Weighted cluster bounds for the infinite-U Hubbard model on the hyperhoneycomb lattice at n = 3/4

Spin-½ electrons move on an infinite three-dimensional lattice with sites A, B, C and D in each cell, and the operators c are projected so that no site is doubly occupied. Each cell's bonds, with the far end's cell offset in brackets, are of two types:
  α (zigzag chains): A–B, C–D, B–A(1,0,0), D–C(0,1,0), with t = 1
  β (between chains): B–C, D–A(0,0,1), with t = 1.5
Each site has three bonds.

  H = −Σ_bonds t T_ij,

with T_ij = Σ_σ (c†_iσ c_jσ + h.c.) and n_i = n_i↑ + n_i↓. There are n = 3/4 electrons per site, or 3 per cell, and e is the ground-state energy per site. How well do clusters of 2 to 10 sites bound e from below?

Bounds are rounded outwards (lower ones down, upper ones up), and a tiny safety margin can shift even round values. Unless stated otherwise, gaps and percentages come from the printed numbers.

Single bonds. Sharing each site's terms equally among its bonds writes H − μ Σ n_i, with μ = 3, as a sum of two-site operators h.
  α, 4 per cell: h = −T_12 − (n_1 + n_2). With N = 0 to 2 electrons the lowest levels are 0, −2 and −2.
  β, 2 per cell: h = −1.5 T_12 − (n_1 + n_2). The levels are 0, −2.5 and −2.
A cell has ⟨Σ n_i⟩ = 3, so e ≥ [4 × (−2) + 2 × (−2.5) + 3 × 3]/4 = −1.0000.

Upper bounds come from trial states. Uncorrelated sites, filled at random, have energy 0. A Fermi sea with one fixed spin direction on each site (a net spin of 0.38 per site) gives e ≤ −0.6641. Separate rods holding 5/6 of the bonds, in matrix-product states of bond dimension 50, give e ≤ −0.6149. A gap is the distance from a lower bound to −0.6641, relative to the energy 0.6641 gained over the uncorrelated sites.

Anderson's clusters. Averaging a ground state over the lattice's symmetries keeps its energy and gives equivalent terms equal means. All sites are equivalent. So if a cluster operator h has the same total coefficient, for each type of term, as one cell of H − μ Σ n_i, then 4e − 3μ = ⟨h⟩, which is at least the lowest level λ of h over all sectors of particle number and Sᶻ. Each bound has its own best μ, and a cluster's means refer to a mixture of the lowest states of h with the right density. The table gives the lower bound on e when each total is shared equally, and when the shares are optimized. Sites are named by position, so B100 is site B of cell (1,0,0).
row | sites | shape | bonds | largest sector | equal weights | optimized | gap | seconds
(a) | A000 B000 C000 | path | 1α 1β | 6 | −0.9376 | −0.8751 | 32% | <0.1
(b) | B000 C000 D000 A001 | path | 1α 2β | 12 | −1.1251 | −0.8751 | 32% | <0.1
(c) | A000 B000 C000 A100 | star | 2α 1β | 12 | −1.0308 | −0.8751 | 32% | <0.1
(d) | B000 C000 D000 B010 C010 | path | 2α 2β | 30 | −0.8942 | −0.8263 | 24% | <0.1
(e) | A001 B001 C001 D100 A101 | tree | 2α 2β | 30 | −0.9143 | −0.8141 | 23% | <0.1
(f) | B000 C000 D000 A001 B010 C010 | tree | 2α 3β | 90 | −0.9218 | −0.7955 | 20% | 0.1
(g) | A001 B001 C001 D100 A101 B101 | tree | 3α 2β | 90 | −0.8836 | −0.7904 | 19% | <0.1
(h) | B000 C000 D000 A001 B001 B010 C010 | tree | 3α 3β | 210 | −0.8565 | −0.7874 | 19% | 0.2
(i) | A001 B001 C001 D100 A101 B101 C101 | tree | 3α 3β | 210 | −0.8875 | −0.7850 | 18% | 0.6
(j) | B000 C000 D000 A001 B010 C010 D010 A011 | tree | 3α 4β | 560 | −0.9240 | −0.7840 | 18% | 0.4
(k) | A001 B001 C001 D100 A101 B101 C101 A201 | tree | 4α 3β | 560 | −0.8954 | −0.7834 | 18% | 0.3
(l) | B000 C000 D000 A001 B001 B010 C010 D100 A101 | tree | 4α 4β | 1680 | −0.8671 | −0.7825 | 18% | 0.8
(m) | A001 B001 C001 D100 A101 B101 C101 D200 A201 | tree | 4α 4β | 1680 | −0.8805 | −0.7715 | 16% | 2
(n) | B000 C000 D000 A001 B001 A100 B100 C100 D100 A101 | 10-ring | 6α 4β | 4200 | −0.7918 | −0.7914 | 19% | 2
(o) | A001 B001 C001 D100 A101 B101 C101 D200 A201 B201 | tree | 5α 4β | 4200 | −0.8646 | −0.7647 | 15% | 6
With equal weights (b), (c), (f), (i), (j), (k), (l), (m) and (o) each lose to some smaller cluster. Optimized, (g) with 6 sites beats every equal-weight row. At equal size, optimized (o) beats (n) despite having fewer bonds.

Number the sites as listed, from 1. Row (a) has bonds α 12, β 23. Its optimized weights, at μ = 3.5, round to
  h = −4 T_12 − 3 T_23 − 4 n_1 − 7 n_2 − 3 n_3.
With 0, 1, 2, … electrons the lowest levels are about 0.00, −10.61, −14.000, −14.000. The proved minimum gives e ≥ [−14.0001 + 3.5 × 3]/4 ≥ −0.8751.

Row (f) has bonds α 23 36, β 12 34 56. Its optimized weights, at μ = 2.37, round to
  h = −4(T_23 + T_36)/2 − 1.87(T_12 + T_56)/2 − 1.13 T_34 − 1.13(n_1 + n_5)/2 − 4.03(n_2 + n_6)/2 − 3.77 n_3 − 0.55 n_4.
The levels are about 0.00, −6.06, −8.59, −9.86, −10.291, −10.293, −9.48. The proved minimum gives e ≥ [−10.2933 + 2.37 × 3]/4 ≥ −0.7959. A separate certificate, not shown, has less rounded coefficients, and its own minimum over all particle numbers gives −0.7955.

Row (g) has bonds α 12 25 56, β 23 45. Its optimized weights, at μ = 2.34, round to
  h = −1.89(T_12 + T_56)/2 − 2.11 T_25 − 3(T_23 + T_45)/2 − (n_1 + n_6)/2 − 6.48(n_2 + n_5)/2 − 1.88(n_3 + n_4)/2.
The levels are about 0.00, −5.96, −8.75, −9.59, −10.181, −10.182, −9.36. The proved minimum gives e ≥ [−10.1823 + 2.34 × 3]/4 ≥ −0.7906. A separate certificate with less rounded coefficients gives −0.7904.

Row (m) has bonds α 12 25 56 69, β 23 45 67 89. In its certificate, at μ = 2.1, h is the sum over rows of the coefficient times the average of the operators.
operators | equal share | mean at equal shares (uncertified) | optimized coefficient, rounded
T_ij on α bonds, total −4:
  T_12 | 1/4 | 0.60 | −0.37
  T_25 | 1/4 | 0.56 | −1.26
  T_56 | 1/4 | 0.51 | −1.54
  T_69 | 1/4 | 0.65 | −0.83
T_ij on β bonds, total −3:
  T_23 | 1/4 | 0.46 | −0.65
  T_45 | 1/4 | 0.34 | −1.03
  T_67 | 1/4 | 0.41 | −0.88
  T_89 | 1/4 | 0.38 | −0.44
n_i, total −8.4:
  n_1 | 1/9 | 0.78 | −0.11
  n_2 | 1/9 | 0.54 | −1.44
  n_3 | 1/9 | 0.87 | −0.32
  n_4 | 1/9 | 0.90 | −0.5
  n_5 | 1/9 | 0.65 | −2.52
  n_6 | 1/9 | 0.58 | −2.11
  n_7 | 1/9 | 0.88 | −0.43
  n_8 | 1/9 | 0.87 | −0.22
  n_9 | 1/9 | 0.67 | −0.75
The levels are about 0.00, −4.50, −6.85, −8.12, −8.93, −9.22, −9.384, −9.386, −9.14, −8.40. The proved minimum gives e ≥ [−9.3865 + 2.1 × 3]/4 ≥ −0.7717. A separate certificate with less rounded coefficients gives −0.7715. Equal weights let ⟨n_4⟩ exceed ⟨n_2⟩ by 0.36, and the optimum brings both to about 0.75.

Reweighting (m) gains 0.1090, or 50% of its gap at equal weights. By the unrounded bounds of separate runs, reweighting only n_i gives 90% of that gain and only T_ij gives 5%.

The gap 0.1074 of (m) splits among the terms of H by the difference of their uncertified means:
term | coefficient per site | mean in the bound | in the best trial state | part of the gap
T_ij on α bonds | −1 | 0.4259 | 0.3399 | 0.086
T_ij on β bonds | −0.75 | 0.4607 | 0.4323 | 0.021

Result: −0.7647 ≤ e ≤ −0.6641, a gap of 15%. The lower bound comes from row (o), by a separate certificate that is not shown.